Freezing one spin at a time: a lower bound for a C₁₂H₁₀ dianion with one square and one hexagon in the Hubbard model

The neutral parent is C₁₂H₁₀, with the SMILES C=CC1=C2C(=CC=CC2=C)C1=C. Its 12 carbons, numbered in that order, have one π orbital each, and the 13 bonds are 1–2–…–10, 11–12, 3–11, 4–9 and 5–11. The Hamiltonian is H = −t Σ hᵢⱼ + U Σ nᵢ↑nᵢ↓, where hᵢⱼ = Σσ (c†ᵢσ cⱼσ + h.c.) hops along a bond. Here t = 1 and U = 1, so energies are in units of t.

We bound E₀, the lowest energy of this finite lattice model with 14 π electrons, from below using only 12×12 matrices.

Bounds are rounded outwards (lower ones down, upper ones up), unless marked “about”. Gaps and percentages come from the printed numbers.

The Hückel levels are ±2.524, ±1.738, ±1.381, ±1.094, ±0.674 and ±0.224, so 14 free electrons close a shell below a gap of 0.450. Minimizing the one-body part and the interaction separately gives about −12.82. From above, the best determinant found gives −10.6681 and a Lanczos vector of spin 0 over 627,264 determinants gives E₀ ≤ −10.8617, a correlation energy of 0.1936.

Every multiplet has a state with seven electrons of each spin. Write H = H↑ + H↓, where H↑ has the up spins' one-body terms and half of the interaction. The down electrons don't move in H↑ (a Falicov–Kimball model), so its minimum is found by freezing them on seven atoms, raising those by 0.5, and filling the lowest seven levels. H↓ has the same minimum. There are 792 patterns, and all were bounded in interval arithmetic in 0.07 s. These are the lowest eight and the highest two. A bond is cut if just one of its ends holds a frozen electron.

frozen on | equivalent patterns | bonds cut | moving electrons there | energy ≥
{2, 4, 5, 7, 9, 11, 12} | 1 | 9 | 3.36 | −5.6481
{2, 4, 5, 6, 7, 9, 11} | 1 | 8 | 3.35 | −5.6443
{2, 5, 6, 7, 9, 11, 12} | 1 | 8 | 3.37 | −5.6437
{2, 4, 6, 7, 8, 9, 11} | 1 | 9 | 3.34 | −5.6402
{2, 4, 6, 7, 9, 11, 12} | 1 | 10 | 3.39 | −5.6401
{2, 5, 6, 7, 8, 9, 11} | 1 | 7 | 3.36 | −5.6370
{2, 5, 7, 8, 9, 11, 12} | 1 | 8 | 3.38 | −5.6349
{2, 4, 5, 7, 8, 9, 11} | 1 | 8 | 3.37 | −5.6343
{1, 3, 4, 6, 7, 8, 10} | 1 | 8 | 4.01 | −5.3076
{1, 3, 4, 5, 6, 8, 10} | 1 | 9 | 3.99 | −5.3054

With {2, 4, 5, 7, 9, 11, 12} frozen, the filled levels are −2.181, −1.488, −1.115, −0.809, −0.294, −0.108 and 0.347, and the next is 1.087. Before rounding, the filled levels add up to the table's first energy, so E₀ ≥ 2×(−5.6481) = −11.2962. That closes 78% of the distance from −12.82 to the upper bound and leaves 224% of the correlation energy.

Nothing yet makes the frozen and the moving electrons share one density, as the two spins do at Sᶻ = 0 in any multiplet. Adding Σ wᵢ(nᵢ↑ − nᵢ↓) to H↑ and subtracting it from H↓ leaves H unchanged, and keeps the halves mirror images. A moving electron now pays wᵢ and a frozen one −wᵢ. The table gives densities per spin and atom for the pattern above, each rounded on its own, and tuned values of w, with w₁ = 0.

atom | frozen | moving | trial state | w
1 | 0 | 0.77 | 0.66 | 0
2 | 1 | 0.43 | 0.54 | −0.08
3 | 0 | 0.72 | 0.66 | −0.02
4 | 1 | 0.53 | 0.56 | −0.06
5 | 1 | 0.51 | 0.57 | −0.06
6 | 0 | 0.65 | 0.57 | −0.05
7 | 1 | 0.45 | 0.54 | −0.06
8 | 0 | 0.67 | 0.59 | −0.04
9 | 1 | 0.45 | 0.54 | −0.08
10 | 0 | 0.83 | 0.74 | 0.04
11 | 1 | 0.50 | 0.51 | −0.08
12 | 1 | 0.50 | 0.53 | −0.05

lowest patterns now | bonds cut | filled levels' sum ≥ | Σw over the pattern | energy ≥
{1, 5, 6, 7, 8, 9, 12} | 6 | −5.8070 | −0.34 | −5.4670
{1, 4, 6, 8, 9, 11, 12} | 9 | −5.8261 | −0.36 | −5.4661
{1, 4, 7, 9, 10, 11, 12} | 8 | −5.7559 | −0.29 | −5.4659
{1, 4, 6, 7, 8, 9, 11} | 8 | −5.8359 | −0.37 | −5.4659
{1, 2, 4, 6, 8, 11, 12} | 10 | −5.8254 | −0.36 | −5.4654
{1, 2, 4, 6, 7, 8, 11} | 9 | −5.8348 | −0.37 | −5.4648

So E₀ ≥ 2×(−5.4670) = −10.9340, and the gap shrinks by 83%, to 37% of the correlation energy. For other U and electron numbers N the same steps give:

U | N | a lowest pattern at w = 0 | bonds cut | E₀ ≥ | with tuned w | E₀ ≤ (determinant)
−4 | 14 | {1, 3, 5, 7, 9, 10, 12} | 12 | −35.834 | −35.654 | −33.504
0.5 | 14 | {2, 4, 5, 7, 9, 11, 12} | 9 | −13.017 | −12.817 | −12.741
2 | 14 | {2, 4, 6, 7, 8, 9, 11} | 9 | −8.104 | −7.566 | −6.540
4 | 14 | {2, 4, 6, 7, 8, 9, 11} | 9 | −2.482 | −1.801 | 0.472
8 | 14 | {3, 4, 5, 7, 8, 9, 11} | 5 | 7.089 | 7.820 | 10.819
16 | 14 | {3, 4, 5, 7, 8, 9, 11} | 5 | 23.884 | 24.705 | 27.514
1 | 12 | {2, 4, 6, 8, 10, 11} | 13 | −12.745 | −12.745 | −12.269
1 | 16 | {2, 3, 4, 5, 6, 7, 8, 9} | 4 | −8.710 | −8.246 | −8.031